Closed-form bounds for a benzenoid C₃₄H₂₀ hydrocarbon of eight rings in the Hubbard model

The molecule is C₃₄H₂₀, with the SMILES c1ccc2c(c1)ccc1c3cc4cc5c6ccccc6c6ccccc6c5cc4cc3ccc21. Its 34 carbons, numbered in that order, have one π orbital each, and the 41 bonds are 1–2–3–4–5–6, 7–8–…–34, 1–6, 4–34, 5–7, 9–34, 10–31, 12–29, 14–27, 15–20 and 21–26. The Hamiltonian is H = −t Σ hᵢⱼ + U Σ nᵢ↑nᵢ↓, where hᵢⱼ = Σσ (c†ᵢσ cⱼσ + h.c.) hops along a bond. Here t = 1 and U = 3, so energies are in units of t.

We bracket E₀, the lowest energy of this finite lattice model with 34 π electrons, from the bond graph and its spectrum. Working figures are rounded, while bounds come from interval arithmetic.

Bounds are rounded outwards (lower ones down, upper ones up), and working figures to the nearest. Gaps and percentages come from the printed bounds.

The graph is bipartite, with the 17 atoms 1, 3, 5, 8, 10, 12, 14, 16, 18, 20, 22, 24, 26, 28, 30, 32 and 34 on one sublattice and 17 on the other, so by Lieb's theorem the ground state has spin 0. Its adjacency matrix A has no zero eigenvalues, and the eigenvalues are ±x, where y = x² solves y¹⁷ − 41y¹⁶ + 758y¹⁵ − … − 2209 = 0. So x = 2.5823, 2.4842, 2.2431, 1.9711, 1.9597, 1.6359, 1.5503, 1.3921, 1.3295, 1.2924, 1.2218, 1, 0.8880, 0.7895, 0.7103, 0.6408 and 0.3576. Dropping the repulsion gives E₀ ≥ −2Σx ≥ −48.098.

At half filling the repulsion equals 1.5Σ(nᵢ − 1)². Give each atom all of its repulsion and half of each hop. Its d neighbours act as one orbital with hopping √d/2, so that star's lowest energy is 0.75 − √(0.5625 + d). With 20 of degree 2 and 14 of degree 3, E₀ ≥ −20×0.8508 − 14×1.1375 = −32.9410.

Langer and Mattis's bound splits H − 25.5 by spin, into two copies of Tσ + 0.75Σsᵢ(nᵢσ − ½), where Tσ is one spin's hopping and sᵢ = 2nᵢ,−σ − 1 = ±1 is conserved. With s the diagonal matrix of those signs, each is at least −½tr√(A² + 0.5625 − 0.75(As + sA)). Changing sign on one sublattice reverses only the last term, so by concavity it can be dropped:
E₀ ≥ 25.5 − tr√(A² + 0.5625) ≈ 25.5 − 2(2.6890 + 2.5949 + 2.3652 + 2.1090 + 2.0983 + 1.7996 + 1.7222 + 1.5813 + 1.5265 + 1.4943 + 1.4336 + 1.2500 + 1.1623 + 1.0889 + 1.0330 + 0.9865 + 0.8309) = −30.0310, and the certified bound is E₀ ≥ −30.031.

For upper bounds, let the two spins fill the negative levels of −A with opposite staggered potentials ±Δ. At Δ = 0.8, with ω = √(x² + Δ²), each eigenvalue ±x contributes −x²/ω to the hopping energy and Δ/ω to the total staggered moment.

x | eigenvalues | ω | x²/ω | Δ/ω
2.5823 | 2 | 2.703 | 2.467 | 0.296
2.4842 | 2 | 2.610 | 2.364 | 0.307
2.2431 | 2 | 2.381 | 2.113 | 0.336
1.9711 | 2 | 2.127 | 1.827 | 0.376
1.9597 | 2 | 2.117 | 1.814 | 0.378
1.6359 | 2 | 1.821 | 1.470 | 0.439
1.5503 | 2 | 1.745 | 1.377 | 0.458
1.3921 | 2 | 1.606 | 1.207 | 0.498
1.3295 | 2 | 1.552 | 1.139 | 0.515
1.2924 | 2 | 1.520 | 1.099 | 0.526
1.2218 | 2 | 1.460 | 1.022 | 0.548
1.0000 | 2 | 1.281 | 0.781 | 0.625
0.8880 | 2 | 1.195 | 0.660 | 0.669
0.7895 | 2 | 1.124 | 0.555 | 0.712
0.7103 | 2 | 1.070 | 0.472 | 0.748
0.6408 | 2 | 1.025 | 0.401 | 0.780
0.3576 | 2 | 0.876 | 0.146 | 0.913

The hopping energy is −41.828, and the moment per atom is m = 0.5367. Each atom's double occupancy is (1 − mᵢ²)/4, and uneven moments only lower the total, so this spin-density wave's repulsion is at most 25.5(1 − m²) ≈ 18.155, and E₀ ≤ −23.672. A self-consistent unrestricted determinant reaches −23.734, with |n↑ − n↓| = 0.63 (30), 0.62 (11, 13, 28), 0.60 (7, 32), 0.59 (6, 8, 33), 0.58 (3, 16, 19, 22, 25), 0.57 (2), 0.56 (1, 17, 18, 23, 24), 0.48 (9, 10, 14, 27, 34), 0.47 (4, 12, 15, 20, 21, 26, 31) and 0.46 (5, 29) on the atoms in brackets.

The free determinant Φ can also be mixed with Σ(nᵢ↑ − ½)(nᵢ↓ − ½)Φ. Φ's bond orders pᵢⱼ = (sign A)ᵢⱼ run from 0.418 on 20–21 to 0.764 on 32–33. Before rounding, they have Σp⁴ = 5.654 over all pairs and Σp³ = 8.823 over bonds. By Wick's theorem the new state has norm² v = (34 + 2×5.654)/16 = 2.832, and lies (48.097 + 2×8.823)/(4v) = 5.804 above Φ. This two-state mixture has about −22.597 + 2.902 − √(2.902² + 9v), and gives E₀ ≤ −25.518.

A product of singlets puts the six-electron ground state on the hexagons {1, 2, 3, 4, 5, 6}, {9, 10, 31, 32, 33, 34}, {12, 13, 14, 27, 28, 29}, {15, 16, 17, 18, 19, 20} and {21, 22, 23, 24, 25, 26} (at most −4.4333 each) and the two-electron one on 7–8 (1.5 − √6.25 = −1.0000), and leaves one electron on each of atoms 11 and 30. The other 10 bonds average to zero, so E₀ ≤ −23.166.

With the two-state mixture, −30.031 ≤ E₀ ≤ −25.518, a gap of 18% of that state's binding energy from separate atoms. The ground state is also a trial state at any other U′, with energy E₀ + (U′ − 3)D, where D = Σ⟨nᵢ↑nᵢ↓⟩. Langer and Mattis's bound is −44.091 at U′ = 0.5 and −17.969 at U′ = 7.5, so (−17.969 + 25.518)/4.5 ≤ D ≤ (−25.518 + 44.091)/2.5. The mean double occupancy D/34 therefore lies between 0.049 and 0.219.